Exactly solvable pieces for the SU(3) Heisenberg model on a modulated square lattice, J = (1/2, 1/3, 1/4, 1)

SU(3) spins, each with three colours, sit on an infinite square lattice with a periodic pattern of couplings. Its 2D cell has four sites (A1, A2, B1, B2), and A2(0,−1) is A2 shifted by (0,−1) cells. Each cell's eight bonds form four symmetry classes:
class 1, J₁ = 1/2: A1–A2, A1–A2(0,−1) (making chains)
class 2, J₂ = 1/3: A1–B1, A2–B2(1,0) (making dimers)
class 3, J₃ = 1/4: B1–B2, B1–B2(0,−1) (making chains)
class 4, J₄ = 1: A1–B1(1,0), A2–B2 (making dimers)
H = Σ J Pᵢⱼ counts each bond once, and Pᵢⱼ swaps two sites' colours. Bound the ground-state energy per site, e.

Decimal bounds are rounded outwards (lower ones down, upper ones up). Gaps and percentages come from the printed numbers.

Let pₖ be the mean of ⟨P⟩ over class k. The classes have 1/2, 1/2, 1/2 and 1/2 bonds per site, so e = (1/4)p₁ + (1/6)p₂ + (1/8)p₃ + (1/2)p₄. An operator inequality on a small piece, averaged over its symmetry copies, constrains p₁, p₂, p₃ and p₄ in any state. Minimizing e under such constraints gives a lower bound. A piece's sites are numbered as listed. The sum C of all swaps within a set equals Σ (column − row) over the boxes of its Young diagram, which has at most three rows, and subsets' diagrams combine by the Littlewood–Richardson rule. Diagrams are given by row lengths, in the order of the C terms.

Single bonds allow −1 ≤ p₁, p₂, p₃, p₄ ≤ 1, so e ≥ −25/24, with the optimum p = (−1, −1, −1, −1).

Stars.
(a) On the three-arm star {B1, B2, A1(−1,0), B2(0,−1)}, P₁₂+P₁₃+P₁₄ = C(1…4) − C(2…4) has minimum −2, at [2,1,1] [2,1] (C = −2, 0), and next −1, at [3,1] [3] (C = 2, 3). Its bonds 1–2, 1–4 (class 3) and 1–3 (class 4) give 2p₃ + p₄ ≥ −2, which the last optimum's −3 violates.
(b) On the four-arm star {A1, A2, B1, A2(0,−1), B1(1,0)}, P₁₂+P₁₃+P₁₄+P₁₅ = C(1…5) − C(2…5) has minimum −2, at [2,2,1] [2,2] (C = −2, 0) and [3,1,1] [3,1] (C = 0, 2), and next −1, at [4,1] [4] (C = 5, 6). Its bonds 1–2, 1–4 (class 1), 1–3 (class 2) and 1–5 (class 4) give 2p₁ + p₂ + p₄ ≥ −2, which the last optimum's −4 violates.
(c) The four-arm star {B1, A1, B2, A1(−1,0), B2(0,−1)} has the levels of (b). Its bonds 1–2 (class 2), 1–3, 1–5 (class 3) and 1–4 (class 4) give p₂ + 2p₃ + p₄ ≥ −2, which the last optimum's −4 violates.
By p₄ ≥ −1, (a), (b) and (c), e = (5/16)p₄ + (1/48)(2p₃ + p₄) + (1/8)(2p₁ + p₂ + p₄) + (1/24)(p₂ + 2p₃ + p₄) ≥ −5/16 − 1/24 − 1/4 − 1/12 = −11/16, now at p = (−1/2, 0, −1/2, −1).

Complete multipartite pieces.
(d) On the square {A1, B2, A2, B1} (opposite corners first), P₁₃+P₁₄+P₂₃+P₂₄ = C(1…4) − C(3,4) − C(1,2) has minimum −2, at [2,1,1] [2] [1,1] (C = −2, 1, −1) and [2,2] [2] [2] (C = 0, 1, 1), up to swapping like groups of sites, and next 0, for example at [2,1,1] [1,1] [1,1] (C = −2, −1, −1). Its bonds 1–3 (class 1), 1–4 (class 2), 2–4 (class 3) and 2–3 (class 4) give p₁ + p₂ + p₃ + p₄ ≥ −2, which the last optimum's −2 just meets.
They gain nothing, as p = (−1/2, 0, −1/2, −1) still satisfies the one inequality kept for these pieces.

Trial states give upper bounds.
A group of n sites, antisymmetrized in n colours, has P = −1 inside. Between groups of n and m sites with s colours in common, ⟨P⟩ = s/(nm).
Colour {A1, B1(1,0)} with 1,2, {A2, B2} with 1,3, {B1, A1(−1,0)} with 2,3, {A1(1,0), B1(2,0)} with 1,3, {A2(1,0), B2(1,0)} with 2,3 and {A2(2,0), B2(2,0)} with 1,2, and repeat by (3,0) and (0,1). Then p₁ = 1/4, p₂ = 1/4, p₃ = 1/4 and p₄ = −1, so e ≤ −35/96 < −0.3645.
Random colours have e = 25/72, and the trial state gains 205/288 on that.

Each row keeps the pieces above it, except in the last column. Gaps run from the exact fractions above to the −35/96 of the trial state, relative to that gain.
pieces added | inequalities kept for these pieces (the strongest for each left side) | e ≥ | gap | e ≥ from these and single bonds
single bonds | 8 | −1.0417 | 95% | −1.0417
stars | 15 | −0.6875 | 45% | −0.6875
complete multipartite pieces | 1 | −0.6875 | 45% | −0.7917
The last column also rests on:
  for complete multipartite pieces, e = (1/8)p₁ + (1/24)p₂ + (3/8)p₄ + (1/8)(p₁ + p₂ + p₃ + p₄) ≥ −1/8 − 1/24 − 3/8 − 1/4 = −19/24
Of the inequalities kept in all rows together, twelve aren't printed above, as no bound in the table needs them.

So −0.6875 ≤ e ≤ −0.3645. The trial state leaves slack 0 in p₄ ≥ −1, 3/2 in (a), 7/4 in (b) and 7/4 in (c). Multiplied by 5/16, 1/48, 1/8 and 1/24, that is 0%, 9.7%, 67.7% and 22.6% of the gap of 31/96. With e ≤ −35/96, the inequalities above force p₄ ≤ 0.032.

With unweighted pieces alone, the bound depends on the number of colours as follows:
colours | inequalities that decide | e ≥
2 | p₂ + p₄ ≥ −1 (two-arm star); p₁ + p₄ ≥ −1 (two-arm star); p₃ + p₄ ≥ −1 (two-arm star); 2p₁ + p₄ ≥ −1 (three-arm star) | −1/2
3 | p₄ ≥ −1 (bond); 2p₃ + p₄ ≥ −2 (three-arm star); 2p₁ + p₂ + p₄ ≥ −2 (four-arm star); p₂ + 2p₃ + p₄ ≥ −2 (four-arm star) | −11/16
4 | p₃ ≥ −1 (bond); p₄ ≥ −1 (bond); 2p₁ + p₂ + p₄ ≥ −3 (four-arm star); p₂ + 2p₃ + p₄ ≥ −3 (four-arm star) | −7/8
5, 6 or 8 | p₁ ≥ −1 (bond); p₂ ≥ −1 (bond); p₃ ≥ −1 (bond); p₄ ≥ −1 (bond) | −25/24